He⁺ in a spherical cavity with a harmonic potential: Temple and Lehmann bounds

In atomic units, H = −½∇² − 2/r + 8r² acts in the 3D continuum region r < 0.5, with ψ = 0 at r = 0.5. Enclose E, the lowest level with ℓ = 0. Levels are counted within that sector.

Bounds, including intermediate ones, are rounded outwards (lower ones down, upper ones up). Gaps and percentages come from the printed numbers.

If E < ρ ≤ E₂, the second level, then (H − E)(H − ρ) ≥ 0. That gives Temple's E ≥ ⟨H⟩ − variance/(ρ − ⟨H⟩) whenever ⟨H⟩ < ρ. The term 8r² is at least 0. Removing the wall at r = 0.5 lowers every level, to the Coulomb level n = 2, so E₂ ≥ −2²/(2·2²) = −0.5000. A share 0.16 of the kinetic energy holds −2/r above its level n = 1, −2/0.16. The other 0.84 sees the empty cavity, whose second level exceeds 78.95, so E₂ ≥ 0.84·78.95 − 2/0.16 ≥ 53.81. The tangent 2/r ≤ (3/32)/r² + 32/3 turns the empty cavity's Bessel order 1/2 into 1/4. That function's second positive zero exceeds 5.906, so E₂ ≥ 5.906²/0.5 − 32/3 ≥ 59.09. Rounding down, take ρ = 59.

Put r = ½x and write the radial function as f(x). On 0 < x < 1,
  Hf = [−2x f″ − 4f′ − (4 − 2x³)f]/x.
The measure is x² dx, and f needs f(1) = 0. The first three basis functions are
  f₁ = 1 − x,  Hf₁ = 4 + 2x² − 2x³
  f₂ = x − x²,  Hf₂ = −4/x + 8 + 4x + 2x³ − 2x⁴
  f₃ = x² − x³,  Hf₃ = −12 + 20x + 4x² + 2x⁴ − 2x⁵
i, j | ⟨fᵢ, fⱼ⟩ | ⟨fᵢ, Hfⱼ⟩ | ⟨Hfᵢ, Hfⱼ⟩
1, 1 | 1/30 | 37/105 | 1853/315
1, 2 | 1/60 | 89/420 | 4531/630
2, 2 | 1/105 | 131/630 | 49858/3465
1, 3 | 1/105 | 89/630 | 26494/3465
2, 3 | 1/168 | 211/1260 | 51512/3465
3, 3 | 1/252 | 1051/6930 | 819314/45045

Alone, f₁ has ⟨H⟩ = 74/7 ≈ 10.57 and variance 64.72. Subtracting 64.72/48.43 ≈ 1.34 gives E ≥ 9.23.
The 2×2 secular equation 21ε² − 1706ε + 15013 = 0 has roots 10.042 and 71.197 (rounded up), so E ≤ 10.042. Lehmann's vector, which maximizes the Temple bound, is near
  f = 5f₁ − 2f₂ = 5 − 7x + 2x²,
  Hf = 8/x + 4 − 8x + 10x² − 14x³ + 4x⁴,
with ⟨H⟩ = 3404/339 ≈ 10.041 and variance 12.12. Subtracting 12.12/48.96 ≈ 0.248 gives E ≥ 9.793.
The 3×3 secular equation ε³ − 267.9394ε² + 15777.39ε − 131996.3 ≈ 0 has roots 10.002, 70.357 and 187.59 (rounded up), so E ≤ 10.002. Lehmann's vector is near
  f = 14f₁ − 5f₃ = 14 − 14x − 5x² + 5x³,
  Hf = 116 − 100x + 8x² − 28x³ − 10x⁴ + 10x⁵,
with ⟨H⟩ = 735694/73447 ≈ 10.0167 and variance 1.046. Subtracting 1.046/48.98 ≈ 0.0214 gives E ≥ 9.9953.

More polynomials close the gap, which is given relative to Δ = E₂ − E ≈ 56.9:
functions | Ritz upper | Temple with Ritz's vector | Lehmann lower | gap/Δ | seconds
1 | 10.6 | 9.2 | 9.2 | 0.025 | 0.001
2 | 10.05 | 9.79 | 9.79 | 0.0046 | 0.002
3 | 10.0016 | 9.9811 | 9.9959 | 1.0e-4 | 0.002
4 | 10.00002 | 9.99968 | 9.99985 | 3.0e-6 | 0.003
6 | 10.000000001 | 9.999999934 | 9.999999972 | 5.1e-10 | 0.006

The lower bound that each floor gives, with three functions (the last is min Hψ/ψ for a polynomial with one node):
floor | ρ | Lehmann
free atom | −0.5 | no bound
shared kinetic energy | 53.81 | 9.99368
inverse-square tangent | 59.09 | 9.99603
local energy | 66.9 | 9.99939
At ρ = 59, raising the lower bound from 9.9959 to 9.999999972 closes 72% of the 3-function gap.

Local-energy bounds on the same level with ∂ψ/∂r = −σψ at r = 0.5:
σ | lower | upper
0 | −5.133 | −5.132
2 | −1.032 | −1.031
20 | 7.366 | 7.367
∞ (ψ = 0) | 9.999 | 10.001
The level crosses zero between σ = 2 and 20.